The vertical singlet–triplet gap of all-trans-dodecahexaene, by partitioning

All-trans-dodecahexaene, C₁₂H₁₄, has the SMILES C=C/C=C/C=C/C=C/C=C/C=C, whose order numbers its heavy atoms. It is held planar, with these (y, z) in Å and their images under (y, z) → (−y, −z): C1 (−0.25, 6.78), C2 (0.38, 5.59), C3 (−0.29, 4.31), C4 (0.35, 3.11), C5 (−0.31, 1.84), C6 (0.33, 0.64), H on C1 (−1.34, 6.85), H on C1 (0.29, 7.72). The other hydrogens lie on the outer bisectors, with C–H = 1.09 Å. Ĥ is the Coulomb Hamiltonian of 8 of its 12 valence π electrons (78 electrons in all are frozen) in 8 orbitals: π₃² π₄² π₅² π₆² of Hartree–Fock (RHF) in 6-31G, and the lowest 4 of the 6 virtual π combinations closest to the STO-3G space. Its rounded integrals define a finite-basis problem, not the continuum one. Energies are in mEh, with totals counted from E(RHF) = −462.303 Eh. The Fock levels are π₃ −424 (15% each on C11 and C2), π₄ −375 (14% each on C1 and C12), π₅ −311 (15% each on C1 and C12), π₆ −245 (13% each on C5 and C8), π₇ 116 (13% each on C5 and C8), π₈ 197 (14% each on C4 and C9), π₉ 280 and π₁₀ 349 (15% each on C11 and C2). Percentages are uncertified weights of orbitals on atoms and, below, of vectors in excitations i → a of the RHF determinant (only the largest are listed). The active orbitals are then relaxed to minimize the mean energy of the two states below (CASSCF), and keep their names.

Bound G = E(triplet) − E(singlet) between the lowest states of each spin in these orbitals (labels in C₂h), from growing sets of perturbatively selected configurations. Bounds are rounded outwards. Widths are taken from the printed bounds; other table entries, intermediate steps and diagnostics use unrounded values.

As an exception, the bounds on G come from the printed bounds on the two energies. The Ritz bound U is rounded up.

Each set starts from the heaviest configuration in its spin's lowest state, as found by an untimed diagonalization. The kept configurations give a Ritz bound U, with residual r. Replacing Ĥ's block among the others by anything smaller gives a lower bound, as a small Schur complement. Two choices are a flat floor q, and a scaled diagonal U + κ(D − U), with D each configuration's mean energy. The best q and κ are found from that whole block, and proved by Cholesky factorizations. For small r, the scaled bound is usually about U − e₂/κ, where e₂ = Σr²/(D − U) is the second-order correction.

The singlet (900 ¹Ag states) starts from RHF's occupations. Its largest second-order terms are 5.77 (π₅ π₆ → π₇ π₈), 4.60 (π₆² → π₇²) and 3.42 (π₄ π₆ → π₇ π₉). With a residual norm of 206.37 and q = 77, the flat bound is 39.36 − √(37.64² + 206.37²) ≈ −170.5.
kept | ms | U | ‖r‖ | q | flat bound | e₂ | κ | scaled bound | state that limits κ
1 | 170 | 1.8 | 206 | 77 | −170.5 | 59.9 | 0.15 | −156.1 | 31% π₆² → π₇²
6 | 200 | −18.2 | 197 | 186 | −144.3 | 47.8 | 0.31 | −130.8 | 9.3% π₄ π₆ → π₇²
21 | 170 | −49.1 | 145 | 207 | −121.1 | 22.3 | 0.36 | −107.2 | 7.9% π₄ π₆ → π₇²
68 | 170 | −71.8 | 89.5 | 312 | −97.1 | 6.43 | 0.42 | −89.8 | 4.9% π₅ π₆² → π₇² π₉
175 | 190 | −77.6 | 55.9 | 448 | −84.8 | 2.15 | 0.49 | −82.7 | 4.1% π₄² π₆ → π₇ π₈ π₉
407 | 330 | −79.88 | 26.9 | 655 | −80.98 | 0.454 | 0.60 | −80.71 | 3.0% π₃ π₅² → π₈² π₉
With 175 kept, the scaled bound is 2.3 under the uncertified −80.417, and the flat one 4.4. Plain U − e₂ is no bound: with 1 kept it gives −58.1, above that −80.417.

The triplet (1184 ³Bu states) starts from π₆ → π₇. Left outside is a state that is 28% π₄ → π₇, too low for a useful κ. With a residual norm of 214.39 and q = 90, the flat bound is 99.82 − √(9.82² + 214.39²) ≈ −114.8.
kept | ms | U | ‖r‖ | q | flat bound | e₂ | κ | scaled bound | state that limits κ
1 | 190 | 109.7 | 214 | 90 | −114.8 | – | – | – | 28% π₄ → π₇
6 | 600 | 74.3 | 200 | 197 | −77.3 | 60.4 | 0.24 | −63.4 | 9.1% π₅ π₆ → π₇ π₉
24 | 390 | 46.7 | 177 | 209 | −86.0 | 37.7 | 0.33 | −52.0 | 5.1% π₅² → π₈ π₉
83 | 420 | 18.6 | 129 | 223 | −62.8 | 16.3 | 0.40 | −25.9 | 7.8% π₅² → π₇ π₈
223 | 380 | 2.8 | 75.9 | 364 | −19.1 | 4.56 | 0.51 | −8.1 | 4.5% π₄ π₅ → π₉²
533 | 670 | −1.7 | 42.2 | 447 | −6.6 | 1.26 | 0.64 | −4.0 | 4.7% π₃ π₄ π₅ π₆ → π₈² π₉ π₁₀
With 223 kept, the scaled bound is 4.8 under the uncertified −3.266, and the flat one 16. Plain U − e₂ is no bound: with 6 kept it gives 13.9, above that −3.266. Ignoring the signs outside the kept 223, as Gershgorin's discs do, would cut κ from 0.51 to −0.84.

Factorizations show that no other symmetry of either spin in this space falls below its bound. Row by row, with the better lower bound, G lies in [−116.6, 265.8], [−45.2, 205.1], [−2.9, 153.9], [45.9, 108.4], [69.5, 85.5] and [75.88, 79.01]. The last is [2.064, 2.150] eV, with a width of 4.1% of the uncertified |G| = 77.15 mEh. In this space the singlet is lower, as row 4 is the first to show.